Matching powers in a factorization for a well with exponential walls

(a) A particle on the line has H = −d²/dx² + V with V = (1/4)e^(−4x) + e^(−3x) − 2e^(−x) − (1/2)e^x + e^(2x) (ħ²/2m = 1). E₀ is its lowest energy. Choose the factorization so as to cancel as much of V as possible. Does it give E₀ exactly?
(b) As in (a), with V = e^(−4x) + 2e^(−3x) − e^(−2x) − 3e^(−x) − (1/2)e^x + e^(2x).
(c) As in (a), with V = 9e^(−4x) + 6e^(−3x) − 5e^(−2x) − 7e^(−x) − (1/2)e^x + e^(2x).

Bounds are rounded outwards (lower ones down, upper ones up). Gaps and percentages come from the rounded numbers as printed.

(a) Put y = e^(−x) > 0, so that y′ = −y and V = y⁴/4 + y³ − 2y − 1/(2y) + 1/y².

For real W(x), integrating ‖ψ′ + Wψ‖² by parts gives H = A†A + U, with A = d/dx + W and U = V + W′ − W². As A†A ≥ 0, E₀ ≥ inf U, and a number lies under U if the difference can be written with no negative term. Take W = ay² + by + k + s/y, and cancel the coefficients in U of
  y⁴: 1/4 − a² = 0, take a = −1/2
  y³: 1 − 2ab = b + 1 = 0, so b = −1
  y²: −2ak − b² − 2a = k = 0, so k = 0
  y: −2as − 2bk − b − 2 = s − 1 = 0, so s = 1

With W = −y²/2 − y + 1/y,
  W′ = y² + y + 1/y and W² = y⁴/4 + y³ + y² − y − 2 + 1/y²
  U = 2 + 1/(2y)
  y(U − 2) = 1/2 ≥ 0
so E₀ ≥ 2, though not with equality, as U isn't constant.

It pays to cancel less. For W = −9y/4 + 9/8 + 3/(4y),
  W′ = 9y/4 + 3/(4y) and W² = 81y²/16 − 81y/16 − 135/64 + 27/(16y) + 9/(16y²)
  U = y⁴/4 + y³ − 81y²/16 + 85y/16 + 135/64 − 23/(16y) + 7/(16y²)
  y²(U − 157/64) = y⁶/4 + y⁵ − 81y⁴/16 + 85y³/16 − 11y²/32 − 23y/16 + 7/16 = (y − 1/2)²[(y − 4/3)²(y²/4 + 23y/12 + 419/576) + (37/576)(y − 8/3)²] + y/32 ≥ 0
so E₀ ≥ 157/64 > 2.453.

Upper bound. The mean energy of any trial state is at least E₀. Take ψ = φ = y^(7/2) e^(−15y/4), so that ψ′/φ = 15y/4 − 7/2. Averaging over the normalized φ², ⟨yⁿ⁺¹⟩/⟨yⁿ⟩ = 2(n + 7)/15, so ⟨1/y²⟩ = 15/8, ⟨1/y⟩ = 5/4, ⟨y⟩ = 14/15, ⟨y²⟩ = 224/225, ⟨y³⟩ = 448/375 and ⟨y⁴⟩ = 1792/1125. Then
  kinetic = ⟨225y²/16 − 105y/4 + 49/4⟩ = 14 − 49/2 + 49/4 = 7/4
  potential = ⟨y⁴/4 + y³ − 2y − 1/(2y) + 1/y²⟩ = 448/1125 + 448/375 − 28/15 − 5/8 + 15/8 = 4393/4500
and E₀ ≤ 7/4 + 4393/4500 = 3067/1125 < 2.727.

So 2.453 ≤ E₀ ≤ 2.727, a gap of 9.4% of the zero-point energy (2.91). Numerically (uncertified) E₀ ≈ 2.6548. On the same scale the lower bounds 2.000 and 2.453 miss it by 23% and 6.9%, and the upper by 2.5%.

(b) Put y = e^(−x) > 0, so that y′ = −y and V = y⁴ + 2y³ − y² − 3y − 1/(2y) + 1/y².

Take W = ay² + by + k + s/y, and cancel the coefficients in U of
  y⁴: 1 − a² = 0, take a = −1
  y³: 2 − 2ab = 2b + 2 = 0, so b = −1
  y²: −2ak − b² − 2a − 1 = 2k = 0, so k = 0
  y: −2as − 2bk − b − 3 = 2s − 2 = 0, so s = 1

With W = −y² − y + 1/y,
  W′ = 2y² + y + 1/y and W² = y⁴ + 2y³ + y² − 2y − 2 + 1/y²
  U = 2 + 1/(2y)
  y(U − 2) = 1/2 ≥ 0
so E₀ ≥ 2, though not with equality, as U isn't constant.

It pays to cancel less. For W = 61/20 − 4y,
  W′ = 4y and W² = 16y² − 122y/5 + 3721/400
  U = y⁴ + 2y³ − 17y² + 127y/5 − 3721/400 − 1/(2y) + 1/y²
  y²(U − 4601/2000) = y⁶ + 2y⁵ − 17y⁴ + 127y³/5 − 11603y²/1000 − y/2 + 1 = (y − 3/5)²[(y − 7/5)²(y² + 6y + 3473/2650) + (1/106)(y − 88/25)²] + (1037/5000)(y − 2/5)² ≥ 0
so E₀ ≥ 4601/2000 > 2.30.

Upper bound. Take ψ = φ = y⁴ e^(−5y), so that ψ′/φ = 5y − 4. Averaging over the normalized φ², ⟨yⁿ⁺¹⟩/⟨yⁿ⟩ = (n + 8)/10, so ⟨1/y²⟩ = 50/21, ⟨1/y⟩ = 10/7, ⟨y⟩ = 4/5, ⟨y²⟩ = 18/25, ⟨y³⟩ = 18/25 and ⟨y⁴⟩ = 99/125. Then
  kinetic = ⟨25y² − 40y + 16⟩ = 18 − 32 + 16 = 2
  potential = ⟨y⁴ + 2y³ − y² − 3y − 1/(2y) + 1/y²⟩ = 99/125 + 36/25 − 18/25 − 12/5 − 5/7 + 50/21 = 292/375
and E₀ ≤ 2 + 292/375 = 1042/375 < 2.78.

So 2.30 ≤ E₀ ≤ 2.78, a gap of 14% of the zero-point energy (3.46). Numerically (uncertified) E₀ ≈ 2.726. On the same scale the lower bounds 2.00 and 2.30 miss it by 21% and 12%, and the upper by 1.6%.

(c) Put y = e^(−x) > 0, so that y′ = −y and V = 9y⁴ + 6y³ − 5y² − 7y − 1/(2y) + 1/y².

Take W = ay² + by + k + s/y, and cancel the coefficients in U of
  y⁴: 9 − a² = 0, take a = −3
  y³: 6 − 2ab = 6b + 6 = 0, so b = −1
  y²: −2ak − b² − 2a − 5 = 6k = 0, so k = 0
  y: −2as − 2bk − b − 7 = 6s − 6 = 0, so s = 1

With W = −3y² − y + 1/y,
  W′ = 6y² + y + 1/y and W² = 9y⁴ + 6y³ + y² − 6y − 2 + 1/y²
  U = 2 + 1/(2y)
  y(U − 2) = 1/2 ≥ 0
so E₀ ≥ 2, though not with equality, as U isn't constant.

It pays to cancel less. For W = 17/4 − 7y,
  W′ = 7y and W² = 49y² − 119y/2 + 289/16
  U = 9y⁴ + 6y³ − 54y² + 119y/2 − 289/16 − 1/(2y) + 1/y²
  y²(U − 39/16) = 9y⁶ + 6y⁵ − 54y⁴ + 119y³/2 − 41y²/2 − y/2 + 1 = (y − 1/2)²[y(y − 7/8)²(9y + 123/4) + (363/64)(y − 4/5)² + 41y/1280 + 3/25] + (9/16)(y − 1/3)² ≥ 0
so E₀ ≥ 39/16 > 2.437.

Upper bound. Take ψ = φ = y⁵ e^(−8y), so that ψ′/φ = 8y − 5. Averaging over the normalized φ², ⟨yⁿ⁺¹⟩/⟨yⁿ⟩ = (n + 10)/16, so ⟨1/y²⟩ = 32/9, ⟨1/y⟩ = 16/9, ⟨y⟩ = 5/8, ⟨y²⟩ = 55/128, ⟨y³⟩ = 165/512 and ⟨y⁴⟩ = 2145/8192. Then
  kinetic = ⟨64y² − 80y + 25⟩ = 55/2 − 50 + 25 = 5/2
  potential = ⟨9y⁴ + 6y³ − 5y² − 7y − 1/(2y) + 1/y²⟩ = 19305/8192 + 495/256 − 275/128 − 35/8 − 8/9 + 32/9 = 10651/24576
and E₀ ≤ 5/2 + 10651/24576 = 72091/24576 < 2.934.

So 2.437 ≤ E₀ ≤ 2.934, a gap of 10% of the zero-point energy (4.74). Numerically (uncertified) E₀ ≈ 2.9043. On the same scale the lower bounds 2.000 and 2.437 miss it by 19% and 9.9%, and the upper by 0.63%.